A wire network of seven cells at flux 1/4 per square

1 1 2 3 ·
1 4 3 3 5
1 4 6 6 7

Equal digits mark the unit squares of one cell, and thin wires follow the cells' outlines. With f = 1/4 flux quanta per square, bound the lowest eigenvalue λ of (−i d/ds − a)², where a is the vector potential along a wire and junctions are Kirchhoff. In a superconductor, λ sets the Little–Parks shift of Tc.

Bounds are rounded outwards (lower ones down, upper ones up). Percentages come from the printed bounds.

From the picture's lower left corner, the junctions are at A(2, 3), B(3, 3), C(2, 2), D(4, 2), E(2, 1), F(4, 1), G(5, 1), H(1, 0), I(2, 0), J(4, 0). A ring of length P whose flux is δ from an integer costs at least (2πδ/P)². Share out each wire's kinetic energy among rings:

cells enclosed | wires | P | flux | level | share | share×level ≥
2 | AB AC BC | 4 | 1/4 | π²/64 | 1/6 | 0.0257
3 | BC BD CE DF EF | 8 | 3/4 | π²/256 | 1/3 | 0.0128
4 | CE CH EI HI | 6 | 1/2 | π²/36 | 1/6 | 0.0456
6 | EF EI FJ IJ | 6 | 1/2 | π²/36 | 1/6 | 0.0456
7 | FG FJ GJ | 4 | 1/4 | π²/64 | 1/3 | 0.0514
1, 2 | AB AH BC CH | 12 | 5/4 | π²/576 | 1/3 | 0.0057
1, 4 | AC AH CE EI HI | 10 | 3/2 | π²/100 | 1/3 | 0.0328
5, 7 | DF DG FJ GJ | 6 | 1/2 | π²/36 | 1/6 | 0.0456
2, 3, 6 | AB AC BD CE DF EI FJ IJ | 10 | 3/2 | π²/100 | 1/6 | 0.0164
3, 4, 5 | BC BD CH DG EF EI FG HI | 14 | 3/2 | π²/196 | 1/6 | 0.0083
1, 2, 3, 4, 5, 6, 7 | AB AH BD DG GJ HI IJ | 16 | 7/2 | π²/256 | 1/3 | 0.0128

No wire's shares may exceed 1 in all, and each wire collects share×level from every ring through it. The phase θ is for later.

wire | cells beside it | ℓ | θ = 2πf∫x dy | share used | cost per probability
AB | 2 | 1 | 0 | 1 | 0.0257 + 0.0057 + 0.0164 + 0.0128 = 0.0606
AC | 1, 2 | 1 | −π | 2/3 | 0.0257 + 0.0328 + 0.0164 = 0.0749
AH | 1 | 6 | 0 | 1 | 0.0057 + 0.0328 + 0.0128 = 0.0513
BC | 2, 3 | 2 | −3π/2 | 1 | 0.0257 + 0.0128 + 0.0057 + 0.0083 = 0.0525
BD | 3 | 2 | −2π | 1 | 0.0128 + 0.0164 + 0.0083 + 0.0128 = 0.0503
CE | 3, 4 | 1 | −π | 1 | 0.0128 + 0.0456 + 0.0328 + 0.0164 = 0.1076
CH | 1, 4 | 3 | −π | 2/3 | 0.0456 + 0.0057 + 0.0083 = 0.0596
DF | 3, 5 | 1 | −2π | 2/3 | 0.0128 + 0.0456 + 0.0164 = 0.0748
DG | 5 | 2 | −5π/2 | 2/3 | 0.0456 + 0.0083 + 0.0128 = 0.0667
EF | 3, 6 | 2 | 0 | 2/3 | 0.0128 + 0.0456 + 0.0083 = 0.0667
EI | 4, 6 | 1 | −π | 1 | 0.0456 + 0.0456 + 0.0328 + 0.0164 + 0.0083 = 0.1487
FG | 5, 7 | 1 | 0 | 1/2 | 0.0514 + 0.0083 = 0.0597
FJ | 6, 7 | 1 | −2π | 5/6 | 0.0456 + 0.0514 + 0.0456 + 0.0164 = 0.1590
GJ | 7 | 2 | −5π/2 | 5/6 | 0.0514 + 0.0456 + 0.0128 = 0.1098
HI | 4 | 1 | 0 | 1 | 0.0456 + 0.0328 + 0.0083 + 0.0128 = 0.0995
IJ | 6 | 2 | 0 | 2/3 | 0.0456 + 0.0164 + 0.0128 = 0.0748

The cheapest wire bounds the whole, so λ ≥ 0.0503, set by BD. From above, London's trial state has constant modulus. If its phase winds (1, 0, 1, 0, 0, 1, 0) times around the cells, its loop currents 2πj obey Kirchhoff's equations, with lengths as resistances and winding − flux as the source:

10j₁ − j₂ − 3j₄ = 1 − 1
−j₁ + 4j₂ − 2j₃ = −1/4
−2j₂ + 8j₃ − j₄ − j₅ − 2j₆ = 1 − 3/4
−3j₁ − j₃ + 6j₄ − j₆ = −1/2
−j₃ + 4j₅ − j₇ = −1/4
−2j₃ − j₄ + 6j₆ − j₇ = 1 − 1/2
−j₅ − j₆ + 4j₇ = −1/4

Thus j ≈ (−0.0331, −0.0662, 0.0092, −0.0882, −0.0768, 0.0606, −0.0666), and Σj×(right side) ≈ 0.1291. Times 4π², over the total length 29, this gives λ ≤ 0.1758. The windings (1, 0, 1, 1, 0, 0, 0) give the next-lowest value, 0.2000.

Solving on each wire gives an exact count. The levels below k² number Σ⌊kℓ/π⌋ plus the negative pivots of the Hermitian matrix with diagonal Σ cot kℓ and off-diagonals −Σexp(iθ)/sin kℓ.

Here every kℓ is below π, so only the pivots count.

k | pivots, A to J | count
0.3273 | 5.48, 3.78, 4.56, 4.60, 4.96, 7.21, 3.36, 0.952, 1.48, 0.037 | 0
0.3274 | 5.47, 3.78, 4.55, 4.60, 4.96, 7.21, 3.36, 0.947, 1.47, −0.010 | 1

The count gives 0.107125 ≤ λ ≤ 0.107191. The rings reach 47% of that upper bound, and London's exceeds it by 64%.

The three methods at this and other fields:

flux f | rings' bound, best shares | λ | London's bound | windings
1/20 | 0.0231 | 0.0429 to 0.0430 | 0.0449 | (0, 0, 0, 0, 0, 0, 0)
1/10 | 0.0525 | 0.100 to 0.101 | 0.125 | (1, 0, 0, 0, 0, 0, 0)
1/5 | 0.0345 | 0.0967 to 0.0968 | 0.159 | (1, 0, 1, 0, 0, 0, 0)
1/4 | 0.0535 | 0.107125 to 0.107191 | 0.176 | (1, 0, 1, 0, 0, 1, 0)
3/10 | 0.0552 | 0.111 to 0.112 | 0.183 | (1, 0, 1, 1, 0, 1, 0)
2/5 | 0.0485 | 0.126 to 0.127 | 0.247 | (2, 0, 1, 1, 1, 1, 0)
1/2 | 0.0567 | 0.0839 to 0.0840 | 0.234 | (2, 0, 2, 1, 0, 1, 1)